Charge transfer with five strictly correlated electrons on 9 sites of a triangular lattice

A finite lattice model has five electrons, at most one per site. Along two unit vectors at 60°, the sites are A (0,0), B (1,0), C (4,0), D (3,1), E (4,1), F (5,1), G (3,2), H (4,2), J (3,3):

  A B     C
         D E F
          G H
           J

The screened pair energy 120 exp(−r/5)/r is rounded to w = 98, 49, 40, 27, 22, 17, 16, 13, 12, 10, 8, 8, 7 at squared distances r² = 1, 3, 4, 7, 9, 12, 13, 16, 19, 21, 27, 28, 31. For 0 ≤ x ≤ 0.6 the mean occupations are ρ = A 0.1 + x, B 0.1 + x, C 0.4 + x, D 0.8 − x, E 0.7, F 0.4, G 1 − x, H 0.8 − x, J 0.7. A plan is a mixture of configurations (lists of occupied sites) with these means, and V(x) is the least mean repulsion of any plan.

The pair energies are
   B  C  D  E  F  G  H  J
A 98 13 16 10  7 12  8  8
B    22 27 16 10 17 12 12
C       98 98 49 49 40 27
D          98 40 98 49 40
E             98 98 98 49
F                49 98 40
G                   98 98
H                      98

Lower bounds. For a potential u on the sites, let c be the least of repulsion minus summed u over the 126 configurations. Averaging over a plan gives V(x) ≥ c + Σ u_i ρ_i(x), a line of slope u_A + u_B + u_C − u_D − u_G − u_H. Each u below is optimal at the stated x, and a configuration that attains c is in brackets.
1. At x = 0, u = (0, 26, 199, 270, 328, 212, 351, 328, 239) has c = 585 − 1277 = −692 (ADEGH) and Σuρ = 1393.3 − 724x, so V ≥ 701.3 − 724x.
2. At x = 0.6, u = (0, 24, 113, 122, 181, 68, 133, 115, 53) has c = 433 − 451 = −18 (ABCEG) and Σuρ = 561.2 − 233x, so V ≥ 543.2 − 233x.
3. Lines 1 and 2 cross at x ≈ 0.32, where u = (0, 24, 213, 239, 290, 177, 259, 245, 183) has c = 397 − 880 = −483 (ACDHJ) and Σuρ = 1135.7 − 506x, so V ≥ 652.7 − 506x.
4. Lines 1 and 3 cross at x ≈ 0.22, where u = (0, 24, 184, 245, 304, 185, 340, 291, 229) has c = 524 − 1119 = −595 (ACEGH) and Σuρ = 1291.9 − 668x, so V ≥ 696.9 − 668x.
5. Lines 2 and 3 cross at x ≈ 0.40, where u = (0, 24, 111, 128, 179, 66, 139, 125, 63) has c = 369 − 399 = −30 (ABCGH) and Σuρ = 584 − 257x, so V ≥ 554 − 257x.
6. Lines 1 and 4 cross at x ≈ 0.08, where u = (0, 25, 195, 257, 315, 203, 341, 310, 230) has c = 585 − 1223 = −638 (ADEGH) and Σuρ = 1337.8 − 688x, so V ≥ 699.8 − 688x.
7. Lines 3 and 4 cross at x ≈ 0.27, where u = (0, 24, 181, 239, 295, 182, 296, 250, 188) has c = 524 − 1022 = −498 (ACEGH) and Σuρ = 1172.9 − 580x, so V ≥ 674.9 − 580x.
8. Lines 3 and 5 cross at x ≈ 0.40, where u = (0, 24, 222, 239, 290, 177, 250, 236, 174) has c = 338 − 812 = −474 (ACDFJ) and Σuρ = 1116.8 − 479x, so V ≥ 642.8 − 479x.
9. Lines 2 and 5 cross at x = 0.45, where u = (0, 24, 111, 122, 179, 66, 133, 119, 57) has c = 415 − 433 = −18 (ABCEH) and Σuρ = 564.2 − 239x, so V ≥ 546.2 − 239x.
10. Lines 1 and 6 cross at x ≈ 0.04, where u = (0, 26, 196, 264, 322, 209, 348, 322, 236) has c = 585 − 1256 = −671 (ADEGH) and Σuρ = 1372 − 712x, so V ≥ 701 − 712x.
11. Lines 4 and 6 cross at x ≈ 0.15, where u = (0, 25, 185, 247, 305, 193, 341, 300, 230) has c = 585 − 1193 = −608 (ADEGH) and Σuρ = 1306.8 − 678x, so V ≥ 698.8 − 678x.
12. Lines 4 and 11 cross at x = 0.19, where u = (0, 24, 184, 245, 304, 193, 340, 299, 229) has c = 524 − 1127 = −603 (ACEGH) and Σuρ = 1301.5 − 676x, so V ≥ 698.5 − 676x.

Upper bounds. At both ends, and wherever the highest line changes, a plan attains it:
x = 0: 0.2 CEGHJ + 0.2 DEFGJ + 0.1 ADEGH + 0.1 BDEGH + 0.1 CDFGH + 0.1 CDGHJ + 0.1 DEGHJ + 0.1 DFGHJ costs 0.2·753 + 0.2·708 + 0.1·585 + 0.1·611 + 0.1·668 + 0.1·695 + 0.1·824 + 0.1·708 = 701.3.
Lines 1 and 10, x = 0.3/12 = 0.025: 0.225 CEGHJ + 0.225 DEFGJ + 0.125 ADEGH + 0.125 CDGHJ + 0.1 BDEGH + 0.1 DFGHJ + 0.075 CDFGH + 0.025 BDEHJ costs 0.225·753 + 0.225·708 + 0.125·585 + 0.125·695 + 0.1·611 + 0.1·708 + 0.075·668 + 0.025·499 = 683.2.
Lines 10 and 6, x = 1.2/24 = 0.05: 0.25 CEGHJ + 0.25 DEFGJ + 0.15 ADEGH + 0.15 CDGHJ + 0.1 BDFGH + 0.05 BDEHJ + 0.05 CDFGH costs 0.25·753 + 0.25·708 + 0.15·585 + 0.15·695 + 0.1·498 + 0.05·499 + 0.05·668 = 665.4.
Lines 6 and 11, x = 1/10 = 0.1: 0.2 CEGHJ + 0.2 DEFGJ + 0.1 ADEGH + 0.1 ADEHJ + 0.1 BCEGH + 0.1 BDFGH + 0.1 CDFGJ + 0.1 CDGHJ costs 0.2·753 + 0.2·708 + 0.1·585 + 0.1·474 + 0.1·548 + 0.1·498 + 0.1·588 + 0.1·695 = 631.
Lines 11 and 12, x = 0.3/2 = 0.15: 0.2 CDFGJ + 0.15 ADEHJ + 0.15 BCEGH + 0.15 CEGHJ + 0.15 DEFGJ + 0.1 ADEGH + 0.05 BCGHJ + 0.05 BDFGH costs 0.2·588 + 0.15·474 + 0.15·548 + 0.15·753 + 0.15·708 + 0.1·585 + 0.05·473 + 0.05·498 = 597.1.
Lines 12 and 4, x = 1.6/8 = 0.2: 0.2 ADEHJ + 0.2 BCEGH + 0.2 CDFGJ + 0.2 DEFGJ + 0.1 ACEGH + 0.1 BCGHJ costs 0.2·474 + 0.2·548 + 0.2·588 + 0.2·708 + 0.1·524 + 0.1·473 = 563.3.
Lines 4 and 7, x = 22/88 = 0.25: 0.3 CDFGJ + 0.25 ADEHJ + 0.2 BCEGH + 0.1 ACEGH + 0.1 BEFGJ + 0.05 BCEGJ costs 0.3·588 + 0.25·474 + 0.2·548 + 0.1·524 + 0.1·487 + 0.05·486 = 529.9.
Lines 7 and 3, x = 22.2/74 = 0.3: 0.2 ADEHJ + 0.2 BCEGH + 0.2 CDFGJ + 0.1 ACEGH + 0.1 ADEFJ + 0.1 BCEGJ + 0.1 BCFGJ costs 0.2·474 + 0.2·548 + 0.2·588 + 0.1·524 + 0.1·406 + 0.1·486 + 0.1·373 = 500.9.
Lines 3 and 8, x = 9.9/27 = 11/30: 7/30 ADEFJ + 0.2 BCEGH + 1/6 BCEGJ + 2/15 ACDHJ + 0.1 ACEGH + 0.1 BCFGJ + 1/15 CDFGJ costs (7/30)·406 + 0.2·548 + (1/6)·486 + (2/15)·397 + 0.1·524 + 0.1·373 + (1/15)·588 = 2803/6.
Lines 8 and 5, x = 88.8/222 = 0.4: 0.2 ADEFJ + 0.2 BCEGH + 0.2 BCEGJ + 0.1 ACDFJ + 0.1 ACDHJ + 0.1 ACEGH + 0.1 BCFGJ costs 0.2·406 + 0.2·548 + 0.2·486 + 0.1·338 + 0.1·397 + 0.1·524 + 0.1·373 = 451.2.
Lines 5 and 9, x = 7.8/18 = 13/30: 7/30 BCEGJ + 0.2 ACDFJ + 1/6 ADEFJ + 2/15 BCEGH + 0.1 ACEGH + 1/15 ABCGH + 1/15 BCEHJ + 1/30 BCFGJ costs (7/30)·486 + 0.2·338 + (1/6)·406 + (2/15)·548 + 0.1·524 + (1/15)·369 + (1/15)·472 + (1/30)·373 = 13279/30.
Lines 9 and 2, x = 3/6 = 0.5: 0.2 ABCEJ + 0.2 ACDFJ + 0.2 BCEGH + 0.1 ACEGH + 0.1 ADEFJ + 0.1 BCEGJ + 0.1 BCFGJ costs 0.2·353 + 0.2·338 + 0.2·548 + 0.1·524 + 0.1·406 + 0.1·486 + 0.1·373 = 426.7.
x = 0.6: 0.3 ABCEJ + 0.2 ACDFJ + 0.1 ABCEG + 0.1 ACEGH + 0.1 BCEFJ + 0.1 BCEGH + 0.1 BCFGJ costs 0.3·353 + 0.2·338 + 0.1·433 + 0.1·524 + 0.1·421 + 0.1·548 + 0.1·373 = 403.4.
Mixing neighbouring plans attains it in between, so V is exact throughout. Its greatest sag below its end-to-end chord is 52.08, and relative to that the largest gap was 41% with 2 lines, 16% with 3, 3.9% with 4 to 6, 1.5% with 7, 0.86% with 8 to 10 and 0.15% with 11.

At a kink two potentials are optimal, so their difference stops a combination of counts n from fluctuating:
x | slope | in every optimal plan
0.025 | −724 → −712 | n(AB) − n(DEH) = −2
0.05 | −712 → −688 | 7n(A) + 6n(BC) + n(FJ) − 5n(H) = 2
0.1 | −688 → −678 | n(ABGJ) = 2
0.15 | −678 → −676 | n(AF) − n(D) = 0
0.2 | −676 → −668 | n(FH) = 1
0.25 | −668 → −580 | 41n(AB) + 38n(CF) + 35n(D) + 32n(E) − 3n(G) = 108, and also n(DEG) = 2
0.3 | −580 → −506 | 37n(C) + 5n(ABD) − 32n(G) = 10, and also n(ABCD) = 2
11/30 | −506 → −479 | n(C) − n(GHJ) = −1
0.4 | −479 → −257 | n(AB) = 1
13/30 | −257 → −239 | n(DGHJ) = 2
0.5 | −239 → −233 | n(CEF) − 2n(HJ) = 0
For any bias b between −479 and −257, V(x) − bx is least at x = 0.4.